Testing nine moments of four fermion modes

The c are fermion operators, and n = c†c. Does any state have these means?
  (a) ⟨n₁⟩ = 0.72, ⟨n₃⟩ = 0.14, ⟨n₁n₂⟩ = 0.06, ⟨n₁n₄⟩ = 0.16, ⟨n₂n₄⟩ = 0.74, ⟨n₁c†₃c₄⟩ = −0.3, ⟨n₂c†₁c₄⟩ = 0.42, ⟨n₃c†₁c₂⟩ = 0.3, ⟨c†₁c†₃c₄c₂⟩ = −0.1
  (b) ⟨n₁⟩ = 0.2, ⟨n₃⟩ = 0.16, ⟨n₁n₂⟩ = 0.16, ⟨n₁n₄⟩ = 0.04, ⟨n₂n₄⟩ = 0.64, ⟨n₁c†₃c₄⟩ = 0, ⟨n₂c†₁c₄⟩ = −0.32, ⟨n₃c†₁c₂⟩ = 0, ⟨c†₁c†₃c₄c₂⟩ = 0
  (c) ⟨n₁⟩ = 0.66, ⟨n₃⟩ = 0.66, ⟨n₁n₂⟩ = 0.32, ⟨n₁n₄⟩ = 0.02, ⟨n₂n₄⟩ = 0, ⟨n₁c†₃c₄⟩ = −0.08, ⟨n₂c†₁c₄⟩ = 0, ⟨n₃c†₁c₂⟩ = 0.08, ⟨c†₁c†₃c₄c₂⟩ = 0
  (d) ⟨n₁⟩ = 0.36, ⟨n₃⟩ = 0.8, ⟨n₁n₂⟩ = 0.06, ⟨n₁n₄⟩ = 0, ⟨n₂n₄⟩ = 0.04, ⟨n₁c†₃c₄⟩ = −0.1, ⟨n₂c†₁c₄⟩ = 0.08, ⟨n₃c†₁c₂⟩ = 0.2, ⟨c†₁c†₃c₄c₂⟩ = −0.3

(a) For A = x₁·n₁c₂ + x₂·n₁c₃ + x₃·c†₁c₄c₂ + x₄·n₃c₄ with real x, every state has ⟨A†A + AA†⟩ = xᵀMx ≥ 0 (the T2 condition). Here Mᵢⱼ is the real part of ⟨Oᵢ†Oⱼ + OⱼOᵢ†⟩, for the operators O in A. The given means are real, so the adjoint of each operator has the same mean:
  M₁₁ = ⟨n₁⟩; M₁₂ = 0; M₁₃ = ⟨n₂c†₁c₄⟩; M₁₄ = 0
  M₂₂ = ⟨n₁⟩; M₂₃ = −⟨c†₁c†₃c₄c₂⟩; M₂₄ = −⟨n₁c†₃c₄⟩
  M₃₃ = ⟨n₁⟩ − ⟨n₁n₂⟩ − ⟨n₁n₄⟩ + ⟨n₂n₄⟩; M₃₄ = −⟨n₃c†₁c₂⟩
  M₄₄ = ⟨n₃⟩
With the given numbers, M = [[0.72, 0, 0.42, 0], [0, 0.72, 0.1, 0.3], [0.42, 0.1, 1.24, −0.3], [0, 0.3, −0.3, 0.14]]. No principal 2 × 2 minor is negative. Completing squares,
  50xᵀMx = (1/4)(12x₁ + 7x₃)² + (1/7)(15x₂ − 15x₃ + 7x₄)² + (1/189)(27x₂ + 260x₃)² − (36727/108)x₃².

The squared forms are independent, so a negative coefficient makes xᵀMx negative for some x, and no state has these means. For example, A = n₁c₃ − 2n₃c₄ − c†₁c₄c₂ demands 2⟨n₁⟩ + 4⟨n₃⟩ − ⟨n₁n₂⟩ − ⟨n₁n₄⟩ + ⟨n₂n₄⟩ + 4⟨n₁c†₃c₄⟩ − 4⟨n₃c†₁c₂⟩ + 2⟨c†₁c†₃c₄c₂⟩ ≥ 0, but 2·0.72 + 4·0.14 − 0.06 − 0.16 + 0.74 + 4·(−0.3) − 4·0.3 + 2·(−0.1) = −0.08.

(b) With the given numbers, M = [[0.2, 0, −0.32, 0], [0, 0.2, 0, 0], [−0.32, 0, 0.64, 0], [0, 0, 0, 0.16]]. Completing squares,
  25xᵀMx = 5x₂² + 4x₄² + 4(−x₁ + 2x₃)² + x₁².

No square has a negative coefficient, which proves nothing by itself. But the means are those of 2|1100⟩ + |1001⟩ + 4|0101⟩ − 2|0011⟩ (created in the order of the modes), of squared norm 25.

(c) With the given numbers, M = [[0.66, 0, 0, 0], [0, 0.66, 0, 0.08], [0, 0, 0.32, −0.08], [0, 0.08, −0.08, 0.66]]. Completing squares,
  50xᵀMx = 33x₁² + (4x₃ − x₄)² + (1/2)(x₂ + 8x₄)² + (65/2)x₂².

The means pass, and are those of 4|1100⟩ + 4|1010⟩ − |1001⟩ + |0110⟩ + 4|0011⟩, of squared norm 50.

(d) With the given numbers, M = [[0.36, 0, 0.08, 0], [0, 0.36, 0.3, 0.1], [0.08, 0.3, 0.34, −0.2], [0, 0.1, −0.2, 0.8]]. Completing squares,
  50xᵀMx = (2/9)(9x₁ + 2x₃)² + (5/8)(x₂ − 2x₃ + 8x₄)² + (5/3528)(117x₂ + 98x₃)² − (397/196)x₂².

No state has these means: A = n₁c₂ + 3n₁c₃ − n₃c₄ − 3c†₁c₄c₂ demands 19⟨n₁⟩ + ⟨n₃⟩ − 9⟨n₁n₂⟩ − 9⟨n₁n₄⟩ + 9⟨n₂n₄⟩ + 6⟨n₁c†₃c₄⟩ − 6⟨n₂c†₁c₄⟩ − 6⟨n₃c†₁c₂⟩ + 18⟨c†₁c†₃c₄c₂⟩ ≥ 0, but 19·0.36 + 0.8 − 9·0.06 + 9·0.04 + 6·(−0.1) − 6·0.08 − 6·0.2 + 18·(−0.3) = −0.22.